The best order of 8 unequal line charges on a ring

8 classical particles move on a circle of radius 1: 3 of kind A (charge q = 2), 2 of kind B (charge q = 4), 2 of kind C (charge q = 6) and 1 of kind D (charge q = 9). A pair at chord distance r adds −qq′ ln r. Find the order in the ground state, and enclose its energy E₀.

Bounds, including the cost of other orders, are rounded outwards (lower ones down, upper ones up), and the closest rival's energy down and its slack up. Percentages come from the printed bounds.

Clusters first. Each pair is best off diametrically opposite, which gives AA 3 × (−2.7726), AB 6 × (−5.5452), AC 6 × (−8.3178), AD 3 × (−12.4766), BB 1 × (−11.0904), BC 4 × (−16.6355), BD 2 × (−24.9533), CC 1 × (−24.9533), CD 2 × (−37.4299). So E₀ ≥ −356.28. The sum of a triple's three such pair energies has the minimum (certified as below) AAA −6.592 (×1), AAB −11.229 (×6), AAC −16.152 (×6), AAD −23.796 (×3), ABB −17.995 (×3), ABC −25.202 (×12), ABD −36.441 (×6), ACC −34.787 (×3), ACD −49.707 (×6), BBC −35.436 (×2), BBD −49.763 (×1), BCC −46.526 (×2), BCD −64.091 (×4), CCD −79.730 (×1). Each pair lies in 6 triples, and dividing the total by 6 gives E₀ ≥ −294.96. The 70 clusters of 4, divided by 15, give −255.05. The 56 clusters of 5, divided by 20, give −226.17.

In a fixed cyclic order a pair's angle θ stays between 0 and 2π, and with r = 2 sin(θ/2) its energy has a second derivative of at least (1/4)qq′. Under shifts δ with Σqδ = 0, the pairs' Taylor terms ½ × (1/4)qq′(δ − δ′)² add up to (35/8)Σqδ², as Σq = 35. So trial angles with net torques G (per radian) bound their whole order by E ≥ E_trial − Σ (2/35)G²/q. Take ABCACBAD at 0, 34.2, 85.5, 127.1, 168.7, 220, 254.3, 307.1 degrees. For each later particle, a row gives the distance, the pair energy and the torque on that particle, each calculated from the angles.
A₁ | 0.588, 4.247129, 13.002 | 1.358, −3.668634, 6.491 | 1.791, −2.330308, 0.995 | 1.99, −8.259326, 0.594 | 1.879, −5.047558, −1.456 | 1.594, −1.865274, −1.515 | 0.891, 2.080763, −18.091
B₂ | 0.866, 3.459952, 24.99 | 1.45, −2.970008, 3.802 | 1.844, −14.691722, 5.032 | 1.997, −11.069851, −0.405 | 1.879, −5.045013, −1.46 | 1.378, −11.542132, −18.935
C₃ | 0.71, 4.106269, 15.795 | 1.328, −10.208265, 20.274 | 1.844, −14.691722, 5.032 | 1.99, −8.260358, 0.588 | 1.87, −33.790606, −10.256
A₄ | 0.71, 4.106269, 15.795 | 1.45, −2.970008, 3.802 | 1.791, −2.332042, 0.993 | 2, −12.476649, 0
C₅ | 0.866, 3.459952, 24.99 | 1.359, −3.679953, 6.479 | 1.87, −33.790606, 10.256
B₆ | 0.59, 4.224471, 12.962 | 1.378, −11.542132, 18.935
A₇ | 0.889, 2.112372, 18.13
particle | G | slack
A₁ | −0.02 | 1.14×10⁻⁵
B₂ | −0.022 | 6.91×10⁻⁶
C₃ | 0.048 | 2.19×10⁻⁵
A₄ | 0.002 | 1.14×10⁻⁷
C₅ | −0.03 | 8.57×10⁻⁶
B₆ | 0.066 | 6.22×10⁻⁵
A₇ | −0.083 | 0.000197
D₈ | 0.039 | 9.66×10⁻⁶
The rows' pair energies sum to −14.843208 − 41.858774 − 62.844682 − 13.67243 − 34.010607 − 7.317661 + 2.112372. The minimum for ABCACBAD is therefore in [−172.43531, −172.43499].

trial for ABCACBAD | lower | upper | gap/(Σ_pairs qq′)
equal spacing | −178.4 | −170.2 | 1.6%
equilibrium rounded to 5° | −172.85 | −172.22 | 0.12%
equilibrium rounded to 1° | −172.452 | −172.427 | 0.0049%
equilibrium rounded to 0.1° | −172.43531 | −172.43499 | 6.2×10⁻⁵%
Here Σ_pairs qq′ = 514. Measured from the final upper bound, the cluster bounds leave 36%, 24%, 16% and 10%.

The closest rival, ABBCACAD, taken at 0, 33.9, 76.6, 127.8, 169.4, 211.1, 253.7, 307.2, has the torques −0.015, 0.034, 0.051, −0.043, −0.01, −0.01, −0.039, 0.031, so it can't go below its energy less its slack, −172.4239 − 0.0002 = −172.4241. Certifying all 108 orders (up to rotation and reflection) at their equilibria, in interval arithmetic, took 0.2 s. The table has the lowest 14 and the highest two.
rank | order | spacings, each to the nearest degree | E, at least
1 | ABCACBAD | 34, 51, 42, 42, 51, 34, 53, 53 | −172.43508
2 | ABBCACAD | 34, 43, 51, 42, 42, 43, 54, 53 | −172.4239
3 | ABCBACAD | 34, 51, 51, 33, 41, 42, 54, 53 | −172.3922
4 | ABCABCAD | 34, 51, 41, 33, 51, 43, 54, 53 | −172.3890
5 | AACBCBAD | 25, 41, 52, 52, 51, 34, 53, 52 | −172.3830
6 | ABACBCAD | 34, 33, 41, 51, 52, 43, 54, 53 | −172.3819
7 | AACBBCAD | 25, 41, 51, 43, 51, 43, 54, 52 | −172.3739
8 | ABCACABD | 34, 51, 42, 41, 41, 34, 64, 53 | −172.3706
9 | ABBCADAC | 33, 42, 51, 43, 54, 54, 42, 41 | −172.3665
10 | AACACBBD | 25, 41, 41, 42, 51, 44, 64, 52 | −172.3456
11 | ABACCBAD | 34, 33, 41, 60, 52, 34, 53, 53 | −172.3441
12 | ABBDACAC | 33, 43, 64, 54, 43, 42, 41, 41 | −172.3435
13 | AACCBBAD | 25, 41, 61, 51, 43, 34, 53, 52 | −172.331
14 | ABACACBD | 34, 33, 41, 41, 42, 52, 64, 53 | −172.329
107 | AAABBCDC | 23, 23, 32, 42, 52, 74, 74, 41 | −171.643
108 | AAABCDCB | 23, 23, 32, 51, 74, 74, 51, 32 | −171.559
The first equilibrium's energy is at most −172.43507. So −172.43508 ≤ E₀ ≤ −172.43507, and the ground state is ABCACBAD. Any inequivalent order costs at least 0.011 more, about 0.0021% of Σ_pairs qq′.